Order of two Bloch levels at Z in a tetragonal lattice with space group P4/mmm

A particle in the infinite continuum has H = −∇² + V, with

V = −0.2 C₁ + 0.1 C₂ − 0.2 C₃
C₁ = cos z
C₂ = cos x cos z + cos y cos z
C₃ = cos x cos y cos z

The coordinates are the phases bᵢ·r of the cell's reciprocal basis, so ∇² = ∂x² + ∂y² + 0.75∂z², with energies in units of ħ²b₁²/2m. Reciprocal vectors G = (h, j, l) have integer entries, and |G|² = h² + j² + 0.75l².

At Bloch vector k = (0, 0, 1/2), sector A is even under (x, y, z) → (−x, y, z) and (y, x, z), and odd under (x, y, −z). Sector B is even under (−x, y, z), (−y, −x, z) and (x, y, −z). Bound their lowest levels, E_A and E_B, and Δ = E_B − E_A.

Bounds and percentage ranges are rounded outwards (lower limits down, upper ones up). Percentages, and bounds on Δ for this V, come from the printed numbers.

Term by term, V ≥ v = −(0.2×1 + 0.1×2 + 0.2×1) = −0.6.

Sector A has symmetrized waves of kinetic energy 0.1875, 1.1875, 1.6875, …, of which nine are needed.

function | kinetic energy t | mean square
f₁ = sin(z/2) | 0.1875 | 1/2
f₂ = cos x sin(z/2) + cos y sin(z/2) | 1.1875 | 1/2
f₃ = sin(3z/2) | 1.6875 | 1/2
f₄ = cos x cos y sin(z/2) | 2.1875 | 1/8
f₅ = cos x sin(3z/2) + cos y sin(3z/2) | 2.6875 | 1/2
f₆ = cos x cos y sin(3z/2) | 3.6875 | 1/8
f₇ = sin(5z/2) | 4.6875 | 1/2
f₈ = cos x sin(5z/2) + cos y sin(5z/2) | 5.6875 | 1/2
f₉ = cos x cos y sin(5z/2) | 6.6875 | 1/8

C₁f₁ = −(1/2) f₁ + (1/2) f₃
C₂f₁ = −(1/2) f₂ + (1/2) f₅
C₃f₁ = −(1/2) f₄ + (1/2) f₆
Vf₁ = 0.1 f₁ − 0.05 f₂ − 0.1 f₃ + 0.1 f₄ + 0.05 f₅ − 0.1 f₆
C₁f₃ = (1/2) f₁ + (1/2) f₇
C₂f₃ = (1/2) f₂ + (1/2) f₈
C₃f₃ = (1/2) f₄ + (1/2) f₉
Vf₃ = −0.1 f₁ + 0.05 f₂ − 0.1 f₄ − 0.1 f₇ + 0.05 f₈ − 0.1 f₉

So f₁ has energy θ = 0.1875 + 0.1 = 0.2875, and squared couplings (after normalization) w₂ = 0.05² = 0.0025, w₃ = 0.1² = 0.01, w₄ = 0.1²/4 = 0.0025, w₅ = 0.05² = 0.0025 and w₆ = 0.1²/4 = 0.0025. Orthogonal to f₁ and f₃, H ≥ t + v ≥ 1.1875 − 0.6 = 0.5875. So E = 0.2696 is a lower bound if the Schur complement of H − E on f₁ and f₃ is nonnegative. Each other function lowers that by at most the product of its couplings over t + v − E, which leaves 1/2 × [[a, b], [b, c]], with
a = 0.0179 − 0.0025/0.3179 − 0.0025/1.3179 − 0.0025/1.8179 − 0.0025/2.8179 ≥ 0.00587
c = 1.4179 − 0.0025/0.3179 − 0.0025/1.3179 − 0.01/3.8179 − 0.0025/4.8179 − 0.0025/5.8179 ≥ 1.40457
|b| = |−0.1 + 0.0025/0.3179 + 0.0025/1.3179| ≤ 0.09024
As a > 0 and ac ≥ b², E_A ≥ 0.2696. From above, f₁ + u f₃ has energy (0.2875 − 0.2 u + 1.6875 u²)/(1 + u²), and u = 0.071 gives E_A ≤ 0.2804.

Sector B starts at t = 0.1875, 1.1875, 1.6875, …, of which nine are needed.

function | t | mean square
g₁ = cos(z/2) | 0.1875 | 1/2
g₂ = cos x cos(z/2) + cos y cos(z/2) | 1.1875 | 1/2
g₃ = cos(3z/2) | 1.6875 | 1/2
g₄ = cos x cos y cos(z/2) | 2.1875 | 1/8
g₅ = cos x cos(3z/2) + cos y cos(3z/2) | 2.6875 | 1/2
g₆ = cos x cos y cos(3z/2) | 3.6875 | 1/8
g₇ = cos(5z/2) | 4.6875 | 1/2
g₈ = cos x cos(5z/2) + cos y cos(5z/2) | 5.6875 | 1/2
g₉ = cos x cos y cos(5z/2) | 6.6875 | 1/8

C₁g₁ = (1/2) g₁ + (1/2) g₃
C₂g₁ = (1/2) g₂ + (1/2) g₅
C₃g₁ = (1/2) g₄ + (1/2) g₆
Vg₁ = −0.1 g₁ + 0.05 g₂ − 0.1 g₃ − 0.1 g₄ + 0.05 g₅ − 0.1 g₆
C₁g₃ = (1/2) g₁ + (1/2) g₇
C₂g₃ = (1/2) g₂ + (1/2) g₈
C₃g₃ = (1/2) g₄ + (1/2) g₉
Vg₃ = −0.1 g₁ + 0.05 g₂ − 0.1 g₄ − 0.1 g₇ + 0.05 g₈ − 0.1 g₉

Here θ = 0.1875 − 0.1 = 0.0875, and w₂ = 0.05² = 0.0025, w₃ = 0.1² = 0.01, w₄ = 0.1²/4 = 0.0025, w₅ = 0.05² = 0.0025 and w₆ = 0.1²/4 = 0.0025. Keeping g₁ and g₃, with E = 0.0718 below 1.1875 − 0.6:
a = 0.0157 − 0.0025/0.5157 − 0.0025/1.5157 − 0.0025/2.0157 − 0.0025/3.0157 ≥ 0.00713
c = 1.6157 − 0.0025/0.5157 − 0.0025/1.5157 − 0.01/4.0157 − 0.0025/5.0157 − 0.0025/6.0157 ≥ 1.60579
|b| = |−0.1 − 0.0025/0.5157 − 0.0025/1.5157| ≤ 0.1065
As a > 0 and ac ≥ b², E_B ≥ 0.0718. From above, g₁ + u g₃ has energy (0.0875 − 0.2 u + 1.6875 u²)/(1 + u²), and u = 0.062 gives E_B ≤ 0.0813.

So far −0.2086 ≤ Δ ≤ −0.1883, which already puts B lower. Now let P project on a sector's n functions of least kinetic energy, listed above or not. Ritz's upper bound ignores the rest. Schur's lower bound keeps the couplings to them, but lowers V to −0.6 among them. Aronszajn's lowers W = V + 0.6 ≥ 0 to WP(PWP)⁻¹PW, and also bounds the second level, which Temple's inequality needs.

sector | n | Ritz (upper) | Schur | Aronszajn | Temple | (upper − best lower)/splitting | time
A | 1 | 0.288 | 0.263 | 0.264 | 0.223 | 12% | 7 ms
A | 3 | 0.2784 | 0.2749 | 0.2750 | 0.2722 | 1.7% | 4 ms
A | 7 | 0.276026 | 0.275986 | 0.275987 | 0.275860 | 0.019% | 11 ms
A | 17 | 0.27599200 | 0.27599181 | 0.27599181 | 0.27599040 | 9.4×10⁻⁵% | 14 ms
B | 1 | 0.088 | 0.069 | 0.069 | 0.048 | 9.4% | 5 ms
B | 3 | 0.0784 | 0.0736 | 0.0738 | 0.0683 | 2.3% | 4 ms
B | 7 | 0.074552 | 0.074508 | 0.074509 | 0.074332 | 0.021% | 5 ms
B | 17 | 0.07451307 | 0.07451272 | 0.07451272 | 0.07450972 | 0.00017% | 5 ms

Hence −0.20147928 ≤ Δ ≤ −0.20147874, and B is lower. Among all the levels at this k (uncertified), E_A is band 2 and E_B is band 1.

First-order perturbation theory gives Δ = −0.2. Second order gives 0.2875 − 0.0025/1 − 0.01/1.5 − 0.0025/2 − 0.0025/2.5 − 0.0025/3.5 ≈ 0.27536905 for A, which is provably too low, by about 0.31% of |Δ|. For B it gives 0.0875 − 0.0025/1 − 0.01/1.5 − 0.0025/2 − 0.0025/2.5 − 0.0025/3.5 ≈ 0.07536905, which is provably too high, by 0.42% to 0.43% of |Δ|.

By Hellmann–Feynman, ⟨C⟩ is a level's slope in that term's amplitude. The means in the converged states are uncertified, and the last column is proved.

term | mean in f₁ | in state A | in g₁ | in state B | Δ without the term
C₁ | −1/2 | −0.43 | 1/2 | 0.56 | [−0.000947, −0.000946]
C₂ | 0 | −0.05 | 0 | −0.09 | [−0.200, −0.199]
C₃ | 0 | 0.02 | 0 | 0.03 | [−0.201, −0.200]